Casimir bounds for V₁₀ as a triangulated polyhedron with 10 vertices

Sites 1, 2, 5, 7, 9, 10 are V³⁺ (s = 1); sites 3, 4, 6, 8 are V⁴⁺ (s = 1/2). H = Σ J Sᵢ·Sⱼ over 24 bonds (model values, cm⁻¹):
J = 200 on 3–4, 3–6, 4–8, 6–8
J = 30 on 1–2, 2–5, 7–10, 9–10
J = 20 on 1–3, 1–4, 2–3, 2–4, 3–5, 3–9, 4–5, 4–9, 5–6, 5–8, 6–7, 6–9, 6–10, 7–8, 8–9, 8–10
Bound E₀, the lowest of its 11,664 energies, by splitting H into solvable pieces.

Bounds are rounded outwards (lower ones down, upper ones up). Gaps, the slack and its shares come from the printed numbers.

If H is a sum of pieces, E₀ is at least the sum of their lowest eigenvalues. S(A) sums the spins on the sites A, so S(A)² = Σ s(s+1) + 2Σ Sᵢ·Sⱼ. Two such spins of sizes a and b, coupled to c (written a ⊗ b → c), have S(A)·S(B) = [c(c+1) − a(a+1) − b(b+1)]/2. Images are under the 4 symmetries generated by (3 4)(6 8) and (1 7)(2 10)(3 6)(4 8)(5 9).

Minimizing each bond, E₀ ≥ −4×30×1×(1 + 1) − 16×20×(1/2)×(1 + 1) − 4×200×(1/2)×(1/2 + 1) = −1160. That would need S₃·S(1,2,4,5,6,9) = −4×1 − 2×0.75 = −5.5, below its minimum −3.

A star is a site with some of its neighbours. A linear program shares the couplings among stars:
  5 S₃·S(1,2,4,5,6,9) ≥ −5×(1/2)×(5 + 1) = −15; likewise S₄·S(1,2,3,5,8,9), S₆·S(3,5,7,8,9,10) and S₈·S(4,5,6,7,9,10)
  15 S₃·S(1,4,5,6,9) ≥ −15×(1/2)×(4 + 1) = −37.5; likewise S₄·S(1,3,5,8,9), S₆·S(3,5,7,8,9) and S₈·S(4,5,6,7,9)
  15 S₂·S(1,3,5) ≥ −15×1×(5/2 + 1) = −52.5; likewise S₂·S(1,4,5), S₁₀·S(6,7,9) and S₁₀·S(7,8,9)
  80 S₃·S(4,6) ≥ −80×(1/2)×(1 + 1) = −80; likewise S₄·S(3,8), S₆·S(3,8) and S₈·S(4,6)
Pairs in several pieces get their full J: 2×15 = 30 on 1–2, 2–5; 15 + 5 = 20 on 1–3, 2–3, 3–5, 3–9; 2×80 + 2×15 + 2×5 = 200 on 3–4, 3–6 (and pairs equivalent by symmetry). So E₀ ≥ −4×15 − 4×37.5 − 4×52.5 − 4×80 = −740. No weights do better: ⟨Sᵢ·Sⱼ⟩ = −1 on 1–2, 7–10; −0.5 on 1–3, 1–4, 2–3, 2–4, 3–5, 3–9, 4–5, 4–9, 5–6, 5–8, 6–7, 6–9, 6–10, 7–8, 8–9, 8–10; −2 on 2–5, 9–10; −0.75 on 3–4, 6–8; −0.25 on 3–6, 4–8 obeys all such inequalities at this energy. But it makes S(2,3,4,5)² = 5.5 + 2×(−4×0.5 − 2 − 0.75) = −4, below its minimum 0.

Adding triangles and tetrahedra:
  10 S₃·S(1,4,6,9) ≥ −10×(1/2)×(3 + 1) = −20; likewise S₄·S(1,3,8,9), S₆·S(3,5,7,8) and S₈·S(4,5,6,7)
  5 S(1,2,3,4)² ≥ 0; likewise S(6,7,8,10)²
  5 S(2,3,4,5)² ≥ 0; likewise S(6,8,9,10)²
  20 S₂·S(1,5) ≥ −20×1×(2 + 1) = −60; likewise S₁₀·S(7,9)
  80 S₃·S(4,6) ≥ −80×(1/2)×(1 + 1) = −80; likewise S₄·S(3,8), S₆·S(3,8) and S₈·S(4,6)
  5 S(3,5,6)² ≥ 0; likewise S(3,6,9)², S(4,5,8)² and S(4,8,9)²
Pairs in several pieces get their full J: 20 + 10 = 30 on 1–2, 2–5; 2×10 = 20 on 1–3, 2–3, 3–5, 3–9; 2×80 + 4×10 = 200 on 3–4, 3–6 (and pairs equivalent by symmetry). Subtract the squares' s(s+1) terms, 80×0.75 + 60×2 = 180. So E₀ ≥ −4×20 − 2×60 − 4×80 − 180 = −700. Bicliques such as S(3,4)·S(1,2,5,9) gain nothing.

S(A)², S(B)² and S(A)·S(B) commute, so mixed pieces are solvable too, bonded or not:
  6.25 S(1,5,7)·S(3,4,6,8) + 12.5 S(3,4,6,8)² is least at 3 ⊗ 1 → 2: 6.25×(−4) + 12.5×2 = 0 [2 images]
  6.25 S(5,9)·S(3,4,6,8) + 67.5 S(3,4,6,8)² is least at 2 ⊗ 0 → 2: 6.25×0 + 67.5×0 = 0
  20 S₂·S(1,3,4,5) + 3.75 S(1,3,4,5)² is least at 1 ⊗ 2 → 1: 20×(−3) + 3.75×6 = −37.5 [2 images]
  −12.5 S₁·S(5,6,8) + 3.75 S(5,6,8)² is least at 1 ⊗ 1 → 2: −12.5×1 + 3.75×2 = −5 [2 images]
  10 S₂·S(1,5) + 2.5 S(1,5)² is least at 1 ⊗ 2 → 1: 10×(−3) + 2.5×6 = −15 [2 images]
  15 S₃·S₆ ≥ −15×(1/2)×(1/2 + 1) = −11.25; likewise S₄·S₈
  −185 S₃·S₈ ≥ −185×(1/2)×(1/2) = −46.25; likewise S₄·S₆
Pairs in several pieces get their full J: 20 + 10 = 30 on 1–2, 2–5; 7.5 + 2×6.25 = 20 on 1–3, 3–5, 3–9; 7.5 + 5 − 12.5 = 0 on 1–5; 2×6.25 − 12.5 = 0 on 1–6; 135 + 2×25 + 2×7.5 = 200 on 3–4; 135 + 2×25 + 15 = 200 on 3–6; 135 + 2×25 − 185 = 0 on 3–8 (and pairs equivalent by symmetry). Subtract the squares' s(s+1) terms, 32.5×2 + 400×0.75 = 365. So E₀ ≥ −2×37.5 − 2×5 − 2×15 − 2×11.25 − 2×46.25 − 365 = −595.

Any state's mean energy bounds E₀ from above. A collinear state with 2, 4, 6, 7, 9 down frustrates 1–3, 2–4, 3–5, 4–9, 5–8, 6–7, 6–9, 8–10 and gives −4×50 − 4×30 − 8×10 + 8×10 = −320. In a coupled state Sᵢ acts as gᵢS(A) (projection theorem), with g = 1 at first. Joining A to B adds the energy K times the product S(A)·S(B), where K = Σ J gᵢgⱼ over the bonds between them:
  Align S(1,5) to 2: g = 1/2.
  Align S(3,8) to 1: g = 1/2.
  Align S(4,6) to 1: g = 1/2.
  Align S(7,9) to 2: g = 1/2.
  S(1,5) with S₂, 2 ⊗ 1 → 1: product (2 − 6 − 2)/2 = −3, K = 2×30×(1/2) = 30, energy −90; g scales by (6 − 3)/2 = 3/2 and −1/2.
  S(3,8) with S(4,6), 1 ⊗ 1 → 0: product (0 − 2 − 2)/2 = −2, K = 4×200×(1/2)×(1/2) = 200, energy −400.
  S(1,2,5) with S₁₀, 1 ⊗ 1 → 2: product (6 − 2 − 2)/2 = 1, K = 0, energy 0; g scales by 1/2 and 1/2.
  S(1,2,5,10) with S(7,9), 2 ⊗ 2 → 0: product (0 − 6 − 6)/2 = −6, K = 2×30×(1/2)×(1/2) = 15, energy −90.
So E₀ ≤ −2×90 − 400 = −580, with S = 0.

method | certified E₀ | relative gap to −580.370
24 bonds | ≥ −1160.00 | 99.9%
+ 310 stars | ≥ −740.00 | 28%
+ 24 triangles and tetrahedra | ≥ −700.00 | 21%
+ 76 bicliques | ≥ −700.00 | 21%
13 pieces as above | ≥ −595.00 | 2.5%
best mixed pieces found (0.6 s) | ≥ −593.85 | 2.3%
SDP, ⟨O†O⟩ ≥ 0 for O linear in the spins (18 moments, <0.1 s) | ≥ −848.01 | 46%
SDP, O quadratic (291 moments, 0.3 s) | ≥ −580.50 | 0.022%
collinear | ≤ −320.00 | 45%
coupled | ≤ −580.00 | 0.064%
diagonalization (blocks ≤ 530, 0.2 s) | −580.371 to −580.370 | 0

Uncertified ⟨Sᵢ·Sⱼ⟩, averaged over images, in the ground state (coupled state in brackets): −1.494 (−1.500) on 1–2, −0.008 (0.000) on 1–3, −0.001 (0.000) on 2–3, −1.506 (−1.500) on 2–5, −0.498 (−0.500) on 3–4, 0.0002 (0.000) on 3–5, −0.501 (−0.500) on 3–6, −0.0003 (0.000) on 3–9. The last split's slack, −580.37 + 595 = 14.63, divides among its pieces by how far their means in that state (from unrounded correlations) exceed their minima:
piece | mean | minimum | share with images
15 S₃·S₆ | −7.52 | −11.25 | 51%
20 S₂·S(1,3,4,5) + 3.75 S(1,3,4,5)² | −35.78 | −37.5 | 24%
−12.5 S₁·S(5,6,8) + 3.75 S(5,6,8)² | −3.3 | −5 | 23%
−185 S₃·S₈ | −46.164 | −46.25 | 1%
6.25 S(5,9)·S(3,4,6,8) + 67.5 S(3,4,6,8)² | 0.12 | 0 | 1%
6.25 S(1,5,7)·S(3,4,6,8) + 12.5 S(3,4,6,8)² | 0.012 | 0 | <0.5%
10 S₂·S(1,5) + 2.5 S(1,5)² | −14.996 | −15 | <0.5%

Diagonalization finds S = 0 for the ground state. It puts other total spins, led by 1, above −580.346, so at least 0.024 cm⁻¹ higher.